Casimir bounds for spins 2 on an elongated square bipyramid

All 10 sites have spin s = 2. H = Σ J Sᵢ·Sⱼ over 20 bonds:
J = 1 on 1–2, 1–4, 1–5, 1–9, 2–3, 2–6, 2–9, 3–4, 3–7, 3–9, 4–8, 4–9, 5–6, 5–8, 5–10, 6–7, 6–10, 7–8, 7–10, 8–10
Bound E₀, the lowest of its 9,765,625 energies, by splitting H into solvable pieces.

Bounds are rounded outwards (lower ones down, upper ones up). Gaps, the slack and its shares come from the printed numbers.

If H is a sum of pieces, E₀ is at least the sum of their lowest eigenvalues. S(A) sums the spins on the sites A, so S(A)² = Σ s(s+1) + 2Σ Sᵢ·Sⱼ. Two such spins of sizes a and b, coupled to c (written a ⊗ b → c), have S(A)·S(B) = [c(c+1) − a(a+1) − b(b+1)]/2. Images are under the 16 symmetries generated by (1 2)(3 4)(5 6)(7 8), (1 4 3 2)(5 8 7 6) and (1 5)(2 6)(3 7)(4 8)(9 10).

Minimizing each bond, E₀ ≥ −20×2×(2 + 1) = −120. That would need S₁·S(2,4,5,9) = −4×6 = −24, below its minimum −18.

A star is a site with some of its neighbours. A linear program shares the couplings among stars:
  0.5 S₁·S(2,4,5,9) ≥ −0.5×2×(8 + 1) = −9 [8 images]
  0.5 S₉·S(1,2,3,4) ≥ −0.5×2×(8 + 1) = −9; likewise S₁₀·S(5,6,7,8)
Pairs in several pieces get their full J: 2×0.5 = 1 on 1–2, 1–5, 1–9 (and pairs equivalent by symmetry). So E₀ ≥ −8×9 − 2×9 = −90. No weights do better: ⟨Sᵢ·Sⱼ⟩ = −4 on 1–2, 1–4, 2–3, 3–4, 5–6, 5–8, 6–7, 7–8; −5.5 on 1–5, 2–6, 3–7, 4–8; −4.5 on 1–9, 2–9, 3–9, 4–9, 5–10, 6–10, 7–10, 8–10 obeys all such inequalities at this energy. But it makes S(1,2,9)² = 18 + 2×(−4 − 2×4.5) = −8, below its minimum 0.

Adding triangles:
  0.25 S₁·S(2,5) ≥ −0.25×2×(4 + 1) = −2.5 [16 images]
  0.25 S(1,2,9)² ≥ 0 [8 images]
Pairs in several pieces get their full J: 0.5 + 2×0.25 = 1 on 1–2; 4×0.25 = 1 on 1–5; 2×0.5 = 1 on 1–9 (and pairs equivalent by symmetry). Subtract the squares' s(s+1) terms, 6×6 = 36. So E₀ ≥ −16×2.5 − 36 = −76. Bicliques such as S(1,3)·S(2,4,9) gain nothing.

S(A)², S(B)² and S(A)·S(B) commute, so mixed pieces are solvable too, bonded or not:
  (1/2) S₁·S(2,4,5,9) + (1/12) S(2,4,5,9)² is least at 2 ⊗ 6 → 4: (1/2)×(−14) + (1/12)×42 = −7/2 [8 images]
  −(1/6) S₁·S(6,8,10) + (1/24) S(6,8,10)² is least at 2 ⊗ 4 → 6: −(1/6)×8 + (1/24)×20 = −1/2 [8 images]
  −(1/2) S₁·S₃ ≥ −(1/2)×2×2 = −2; likewise S₂·S₄, S₅·S₇ and S₆·S₈
Pairs in several pieces get their full J: 2×1/2 = 1 on 1–2, 1–5; 2×1/6 + 2×1/12 − 1/2 = 0 on 1–3; 2×1/6 − 2×1/6 = 0 on 1–6; 1/2 + 2×1/6 + 2×1/12 = 1 on 1–9; 1/6 − 1/6 = 0 on 1–10 (and pairs equivalent by symmetry). Subtract the squares' s(s+1) terms, (11/3)×6 = 22. So E₀ ≥ −8×7/2 − 8×1/2 − 4×2 − 22 = −62.

Any state's mean energy bounds E₀ from above. A collinear state with 2, 4, 5, 7 down frustrates 1–9, 3–9, 6–10, 8–10 and gives −16×4 + 4×4 = −48. In a coupled state Sᵢ acts as gᵢS(A) (projection theorem), with g = 1 at first. Joining A to B adds the energy K times the product S(A)·S(B), where K = Σ J gᵢgⱼ over the bonds between them:
  Align S(2,4) to 4: g = 1/2.
  Align S(6,8) to 4: g = 1/2.
  S(6,8) with S₁₀, 4 ⊗ 2 → 4: product (20 − 20 − 6)/2 = −3, K = 2×1×(1/2) = 1, energy −3; g scales by (20 − 3)/20 = 17/20 and 3/20.
  S₁ with S(6,8,10), 2 ⊗ 4 → 6: product (42 − 6 − 20)/2 = 8, K = 0, energy 0; g scales by (6 + 8)/42 = 1/3 and 2/3.
  S(2,4) with S₉, 4 ⊗ 2 → 4: product (20 − 20 − 6)/2 = −3, K = 2×1×(1/2) = 1, energy −3; g scales by (20 − 3)/20 = 17/20 and 3/20.
  S(2,4,9) with S₇, 4 ⊗ 2 → 6: product (42 − 20 − 6)/2 = 8, K = 0, energy 0; g scales by (20 + 8)/42 = 2/3 and 1/3.
  S(2,4,7,9) with S₃, 6 ⊗ 2 → 4: product (20 − 42 − 6)/2 = −14, K = 2×1×(17/60) + 1×(1/3) + 1×(1/10) = 1, energy −14; g scales by (42 − 14)/20 = 7/5 and −2/5.
  S(2,3,4,7,9) with S₅, 4 ⊗ 2 → 6: product (42 − 20 − 6)/2 = 8, K = 0, energy 0; g scales by (20 + 8)/42 = 2/3 and 1/3.
  S(1,6,8,10) with S(2,3,4,5,7,9), 6 ⊗ 6 → 0: product (0 − 42 − 42)/2 = −42, K = 0.898, energy −37.716.
So E₀ ≤ −2×3 − 14 − 37.716 = −57.716, with S = 0.

method | certified E₀ | relative gap to −60.467
20 bonds | ≥ −120.000 | 98.5%
+ 110 stars | ≥ −90.000 | 49%
+ 8 triangles | ≥ −76.000 | 26%
+ 18 bicliques | ≥ −76.000 | 26%
20 pieces as above | ≥ −62.000 | 2.5%
SDP, ⟨O†O⟩ ≥ 0 for O linear in the spins (8 moments, <0.1 s) | ≥ −78.001 | 29%
SDP, O quadratic (114 moments, 0.1 s) | ≥ −61.151 | 1.1%
collinear | ≤ −48.000 | 21%
coupled | ≤ −57.716 | 4.5%
matrix-product state (80 multiplets kept, S = 0, 1 s) | ≤ −60.467 | 0

Uncertified ⟨Sᵢ·Sⱼ⟩, averaged over images, in the matrix-product state (coupled state in brackets): −3.86 (−3.83) on 1–2, −4.51 (−3.91) on 1–5, −1.45 (−1.43) on 1–9. The last split's slack, −60.467 + 62 = 1.533, divides among its pieces by how far their means in that state (from unrounded correlations) exceed their minima:
piece | mean | minimum | share with images
0.5 S₁·S(2,4,5,9) + (1/12) S(2,4,5,9)² | −3.407 | −3.5 | 49%
−(1/6) S₁·S(6,8,10) + (1/24) S(6,8,10)² | −0.4315 | −0.5 | 36%
−0.5 S₁·S₃ | −1.940 | −2 | 16%
Rounding makes the shares total 101%.